The one-dimensional soft-Coulomb model of Li₂²⁺

Four electrons on a continuous line repel by w(r) = 1/√(r² + 0.25), in atomic units. Fixed nuclei of charges 3 and 3 at x = −0.75 and 0.75 attract each with v(x) = −3/√((x + 0.75)² + 0.25) − 3/√((x − 0.75)² + 0.25). E is the lowest singlet, and E′ the lowest triplet. Nuclear repulsion is not included.

Bounds, including those on v and orbital energies, are rounded outwards (lower ones down, upper ones up). Gaps come from the printed numbers.

Cutting the line at ±8 with Neumann conditions can only lower E, and v ≥ −0.756 outside. With one, two, three or four electrons out there, their repulsion dropped and the rest bounded as below, the energy is at least −16.295 − 0.756 = −17.051, −12.435 − 2 × 0.756 = −13.947, −6.805 − 3 × 0.756 = −9.073 or −4 × 0.756 = −3.024. So a lower bound for |x| < 8 holds on the whole line, up to −17.051.

At the nuclei, v(0.75) = −3/√2.5 − 6 = −7.897. Inside the cuts, orbitals 1 to 6 have energies of at least −6.805, −5.689, −3.712, −2.587, −1.850, −1.377. Dropping w gives E ≥ −2 × 6.805 − 2 × 5.689 = −24.988.

A preliminary trial state gives E ≤ −19.15. Bazley's inequality w ≥ P[P(w + c)⁻¹P]⁻¹P − c holds for any projection P and shift c > 0. If P keeps the orbital products with energy under the cutoff −19.15 + 6c, all others stay at or above −19.15, and a finite matrix gives the bound. Projected singly, the pairs in the orbitals (1,1,2,2), even or odd under exchange, would trade means for harmonic means:
pair | number | ⟨w⟩ | 1/⟨1/(w + 0.15)⟩ − 0.15
(1,1) even | 1 | 1.256 | 1.077
(1,2) odd | 3 | 1.099 − 0.334 ≈ 0.765 | 0.690
(1,2) even | 1 | 1.099 + 0.334 ≈ 1.433 | 1.284
(2,2) even | 1 | 1.080 | 0.830
First order is about −24.988 + 1.256 + 3 × 0.765 + 1.433 + 1.080 ≈ −18.924. The cutoff −18.25 keeps 32 singlets and gives −19.259. The best trial state's main configurations in the first eight orbitals have these uncertified weights.
orbitals | energy | in that matrix's lowest state | in the best trial state
(1,1,2,2) | −2 × 6.805 − 2 × 5.689 = −24.988 | 0.9319 | 0.9239
(1,1,2,4) | −2 × 6.805 − 5.689 − 2.587 = −21.886 | 0.0314 | 0.0368
(1,2,2,3) | −6.805 − 2 × 5.689 − 3.712 = −21.895 | 0.0341 | 0.0348
(1,1,3,3) | −2 × 6.805 − 2 × 3.712 = −21.034 | 0.0017 | 0.0023
(1,1,2,6) | −2 × 6.805 − 5.689 − 1.377 = −20.676 | 0.0006 | 0.0007
all others | – | 0.0003 | 0.0015

Rayleigh–Ritz with walls at ±8 gives upper bounds, and gaps are relative to w's effect, 5.83.
c | cutoff | Neumann states | lower | upper | gap | time
0.15 | −18.25 | 32 | −19.26 | −19.14 | 2.1% | 50 ms
0.5 | −16.15 | 88 | −19.208 | −19.152 | 0.96% | 70 ms
1 | −13.15 | 324 | −19.180 | −19.156 | 0.41% | 0.16 s
1.5 | −10.15 | 915 | −19.170 | −19.158 | 0.21% | 0.51 s
So −19.170 ≤ E ≤ −19.158. Removing electrons in turn (the least spin is lowest, by Lieb–Mattis) leaves Li₂³⁺ in [−16.2944, −16.2895], costing 2.8636 to 2.8805, then Li₂⁴⁺ in [−12.43460, −12.43458], costing 3.85490 to 3.85982, then Li₂⁵⁺ in [−6.80426, −6.80425], costing 5.63032 to 5.63035.

The same method encloses the other state.
state | bound without w (inside the cuts) | main orbitals and weight | lower | upper | minus E
lowest triplet | −23.011 | (1,1,2,3), 84% | −17.726 | −17.706 | [1.432, 1.464]

Moving the two nuclei gives:
distance | nuclear repulsion | that plus E | E′ − E
0.5 | 9w(0.5) = 12.7279 | [−9.125, −9.108] | [0.990, 1.036]
1 | 9w(1) = 8.0498 | [−12.435, −12.408] | [1.235, 1.287]
1.5 | 9w(1.5) = 5.6921 | [−13.478, −13.465] | [1.432, 1.464]
2 | 9w(2) = 4.3656 | [−13.813, −13.792] | [1.524, 1.576]
3 | 9w(3) = 2.9592 | [−13.987, −13.966] | [1.571, 1.620]
The total falls at each step outwards.